Critical couplings of the well 1/(r(1 + r²)), from Birman–Schwinger traces

In the continuum in three dimensions, H = −∇² − g v(r) (ħ = 1, mass ½), with v(r) = 1/(r(1 + r²)). Bound states with ℓ = 0 appear at couplings g₁ < g₂ < …. Bound the first two from the sums Tₙ = Σⱼ gⱼ⁻ⁿ, then repeat for ℓ = 1 and for ℓ = 2.

Bounds are rounded outwards (lower ones down, upper ones up). Percentages come from the printed numbers.

At zero energy the radial function is f, with f″ + 2f′/r = −g v f and f(0) = 1. It decays when the Jost function D(g) = f(∞) vanishes. Expanding f = Σ(−g)ⁿfₙ gives f₀ = 1 and fₙ₊₁(r) = ∫₀^r s v(s) [1 − s/r] fₙ(s) ds, and these nested integrals were enclosed with piecewise Taylor polynomials in 2.1 s. With D = Σ(−g)ⁿdₙ:

d₁ = ∫ r v dr = π/2 ≈ 1.570796
d₂ ≈ 0.8224670, d₃ ≈ 0.2174595, d₄ ≈ 0.03482881, d₅ ≈ 0.003748760, d₆ ≈ 0.0002901110

Decimals are shown rounded, and later steps use unrounded values. D is the determinant Π(1 − g/gⱼ) of a positive kernel, so T₁ = d₁, T₂ = d₁T₁ − 2d₂, and so on by Newton's identities:

T₂ ≈ 2.467401 − 1.644934 ≈ 0.8224670
T₃ ≈ 1.291928 − 1.291928 + 0.6523784 ≈ 0.6523784
T₄ ≈ 1.0247536 − 0.6764520 + 0.3415845 − 0.1393152 ≈ 0.5505709
T₅ ≈ 0.4711630, T₆ ≈ 0.4046430

Positivity means Tₙ^(−1/n) < g₁ < Tₙ₋₁/Tₙ. By Bonferroni's inequalities, the first zero of D cut off at order n is a lower bound for odd n and an upper one for even n. A validated node count gives 1.1628529 < g₁ < 1.1628530, and brackets give each printed bound's relative error, from the middle of that interval.

n | Tₙ^(−1/n) | Tₙ₋₁/Tₙ | zero at order n
1 | 0.63 (46%) | none | 0.63 (46%)
2 | 1.102 (5.2%) | 1.91 (64%) | none
3 | 1.1530 (0.85%) | 1.261 (8.4%) | 1.06 (8.8%)
4 | 1.1609 (0.17%) | 1.185 (1.9%) | 1.187 (2.1%)
5 | 1.16242 (0.037%) | 1.1686 (0.49%) | 1.1609 (0.17%)
6 | 1.162754 (0.0085%) | 1.1644 (0.13%) | 1.16299 (0.012%)

Four traces also define a 2×2 Ritz problem, (T₁ − gT₂)(T₃ − gT₄) = (T₂ − gT₃)², or g² − 12.05616g + 12.79166 = 0. Its roots G₁ ≈ 1.17565 and G₂ ≈ 10.8805 give g₁ ≤ 1.176, 1.7 times closer than T₃/T₄, and g₂ ≤ 10.89. Taking G₂⁻⁴ ≈ 0.0000714 out of T₄ raises that trace's bound from 1.160905 to g₁ ≥ 1.160942, which removes 1.9% of its error. Taking G₁⁻² ≈ 0.72351 out of T₂ gives g₂ ≥ 3.17, which is 23% below the node count's g₂ ≈ 4.1257.

For ℓ = 1, the kernel is [1 − (s/r)³]/3:
d₁ = ∫ r v dr/3 = π/6 ≈ 0.5235988
d₂ ≈ 0.1191630, d₃ ≈ 0.01598334, d₄ ≈ 0.001440457
T₂ ≈ 0.27415568 − 0.23832601 ≈ 0.03582967
T₃ ≈ 0.018760372 − 0.062393603 + 0.047950016 ≈ 0.004316785
T₄ ≈ 0.0022602633 − 0.0042695711 + 0.0083688566 − 0.0057618279 ≈ 0.0005977209
Then g² − 56.91044g + 351.0676 = 0, so 6.39 ≤ g₁ ≤ 7.04 and, from T₃, 8.8 ≤ g₂ ≤ 49.9.

For ℓ = 2, the kernel is [1 − (s/r)⁵]/5:
d₁ = ∫ r v dr/5 = π/10 ≈ 0.3141593
d₂ ≈ 0.04539868, d₃ ≈ 0.004046965, d₄ ≈ 0.0002516447
T₂ ≈ 0.098696044 − 0.090797363 ≈ 0.007898681
T₃ ≈ 0.00248144393 − 0.01426241638 + 0.01214089352 ≈ 0.0003599211
T₄ ≈ 0.00011307254 − 0.00035858972 + 0.00127139140 − 0.00100657877 ≈ 0.00001929545
Then g² − 140.7778g + 2216.596 = 0, so 15.08 ≤ g₁ ≤ 18.1 and, from T₄, 17.8 ≤ g₂ ≤ 122.8.

In these two cases node counts give g₁ ≈ 6.5443 and 15.945, and g₂ ≈ 12.328 and 24.550, so g₂/g₁ goes from 3.55 to 1.88 and 1.54. Bargmann's 1/T₁ now falls short of g₁ by 71% and 80%, and T₂^(−1/2) by 19% and 29%. Since 10.89 < 15.08, the second ℓ = 0 level binds before the first ℓ = 2 level.